Closed walks for free fermions on a graph of eleven sites and 14 bonds

Each site has one fermion mode, and the number of particles is free. Enclose the lowest eigenvalue E₀ of
  (a) H = (−c₁†c₂ − c₁†c₃ − 3c₂†c₃ − 3c₂†c₄ − 3c₃†c₄ − 2c₄†c₅ − 3c₅†c₆ − 3c₆†c₇ − 2c₇†c₈ − 3c₈†c₉ − 3c₈†c₁₀ − 3c₉†c₁₀ − c₉†c₁₁ − c₁₀†c₁₁ + h.c.)
  (b) H = (−c₁†c₂ − c₁†c₃ − c₂†c₃ − 2c₂†c₄ − 2c₃†c₄ − c₄†c₅ − 3c₅†c₆ − 3c₆†c₇ − c₇†c₈ − 2c₈†c₉ − 2c₈†c₁₀ − c₉†c₁₀ − c₉†c₁₁ − c₁₀†c₁₁ + h.c.)

Bounds, including intermediate ones, are rounded outwards (lower ones down, upper ones up). Percentages come from the rounded numbers as printed.

(a) Let T be the one-particle matrix. Filling its negative levels gives E₀ = (tr T − S)/2, with S = tr |T|. S is bounded through the traces of powers of T, which are sums over closed walks. Here tr T = 0. Applied to each site's unit vector, T, T² and T³ give
  site 1 (and 11, in another order): (0, −1, −1, 0, 0, 0, 0, 0, 0, 0, 0), (2, 3, 3, 6, 0, 0, 0, 0, 0, 0, 0), (−6, −29, −29, −18, −12, 0, 0, 0, 0, 0, 0)
  site 2 (and 3, 9, 10): (−1, 0, −3, −3, 0, 0, 0, 0, 0, 0, 0), (3, 19, 10, 9, 6, 0, 0, 0, 0, 0, 0), (−29, −60, −87, −99, −18, −18, 0, 0, 0, 0, 0)
  site 4 (and 8): (0, −3, −3, 0, −2, 0, 0, 0, 0, 0, 0), (6, 9, 9, 22, 0, 6, 0, 0, 0, 0, 0), (−18, −99, −99, −54, −62, 0, −18, 0, 0, 0, 0)
  site 5 (and 7): (0, 0, 0, −2, 0, −3, 0, 0, 0, 0, 0), (0, 6, 6, 0, 13, 0, 9, 0, 0, 0, 0), (−12, −18, −18, −62, 0, −66, 0, −18, 0, 0, 0)
  site 6: (0, 0, 0, 0, −3, 0, −3, 0, 0, 0, 0), (0, 0, 0, 6, 0, 18, 0, 6, 0, 0, 0), (0, −18, −18, 0, −66, 0, −66, 0, −18, −18, 0)
Their squared norms add up to tr T² = 2·2 + 4·19 + 2·22 + 2·13 + 18 = 168, tr T⁴ = 2·58 + 4·587 + 2·718 + 2·322 + 396 = 4940 and tr T⁶ = 2·2186 + 4·22459 + 2·27010 + 2·9316 + 10008 = 176868. By Hölder's inequality, √((tr T²)³/tr T⁴) ≤ S ≤ √(n tr T²) for n sites. That is √(168³/4940) ≤ S ≤ √(11·168), or 30.9813 ≤ S ≤ 42.9884.

By the rows' sums of absolute values, every level has a size x between 0 and 8. Sum over the levels a polynomial that is nonnegative there, and whose only odd power is x:
  (2x − 7)²(8 − x)(x + 15) = −4x⁴ + 627x² − 3703x + 5880, so S ≤ (−4·4940 + 627·168 + 5880·11)/3703 ≤ 40.5769
  (x² − 9x + 16)²(x² + 18x + 97) = x⁶ − 114x⁴ + 6033x² − 23328x + 24832, so S ≤ (176868 − 114·4940 + 6033·168 + 24832·11)/23328 ≤ 38.5976
Finally, E₀ = −S/2.

Hence −19.2988 ≤ E₀ ≤ −15.4906, a gap of 25% of the upper bound's depth below the spectrum's mean (at 0). Numerically (uncertified) E₀ ≈ −17.9744, so the upper bound has 65% of the slack.

(b) Here tr T = 0. Applied to each site's unit vector, T, T² and T³ give
  site 1 (and 11): (0, −1, −1, 0, 0, 0, 0, 0, 0, 0, 0), (2, 1, 1, 4, 0, 0, 0, 0, 0, 0, 0), (−2, −11, −11, −4, −4, 0, 0, 0, 0, 0, 0)
  site 2 (and 3, 9, 10): (−1, 0, −1, −2, 0, 0, 0, 0, 0, 0, 0), (1, 6, 5, 2, 2, 0, 0, 0, 0, 0, 0), (−11, −10, −11, −24, −2, −6, 0, 0, 0, 0, 0)
  site 4 (and 8): (0, −2, −2, 0, −1, 0, 0, 0, 0, 0, 0), (4, 2, 2, 9, 0, 3, 0, 0, 0, 0, 0), (−4, −24, −24, −8, −18, 0, −9, 0, 0, 0, 0)
  site 5 (and 7): (0, 0, 0, −1, 0, −3, 0, 0, 0, 0, 0), (0, 2, 2, 0, 10, 0, 9, 0, 0, 0, 0), (−4, −2, −2, −18, 0, −57, 0, −9, 0, 0, 0)
  site 6: (0, 0, 0, 0, −3, 0, −3, 0, 0, 0, 0), (0, 0, 0, 3, 0, 18, 0, 3, 0, 0, 0), (0, −6, −6, 0, −57, 0, −57, 0, −6, −6, 0)
So tr T² = 2·2 + 4·6 + 2·9 + 2·10 + 18 = 84, tr T⁴ = 2·22 + 4·70 + 2·114 + 2·189 + 342 = 1272 and tr T⁶ = 2·278 + 4·958 + 2·1637 + 2·3678 + 6642 = 21660. By Hölder's inequality, √(84³/1272) ≤ S ≤ √(11·84), or 21.5861 ≤ S ≤ 30.3974.

Now x ≤ 6:
  (2x − 5)²(6 − x)(x + 11) = −4x⁴ + 339x² − 1445x + 1650, so S ≤ (−4·1272 + 339·84 + 1650·11)/1445 ≤ 28.7461
  (x² − 6x + 7)²(x² + 12x + 43) = x⁶ − 51x⁴ + 1191x² − 3024x + 2107, so S ≤ (21660 − 51·1272 + 1191·84 + 2107·11)/3024 ≤ 26.4581
  x(x − 4)²(6 − x)(7x² + 98x + 400) = −7x⁶ + 524x⁴ − 16192x² + 38400x, so S ≥ (7·21660 − 524·1272 + 16192·84)/38400 ≥ 22.0109
Finally, E₀ = −S/2.

Hence −13.2291 ≤ E₀ ≤ −11.0054, a gap of 20% of the upper bound's depth below the spectrum's mean (at 0). Numerically E₀ ≈ −12.2839, so the upper bound has 57% of the slack.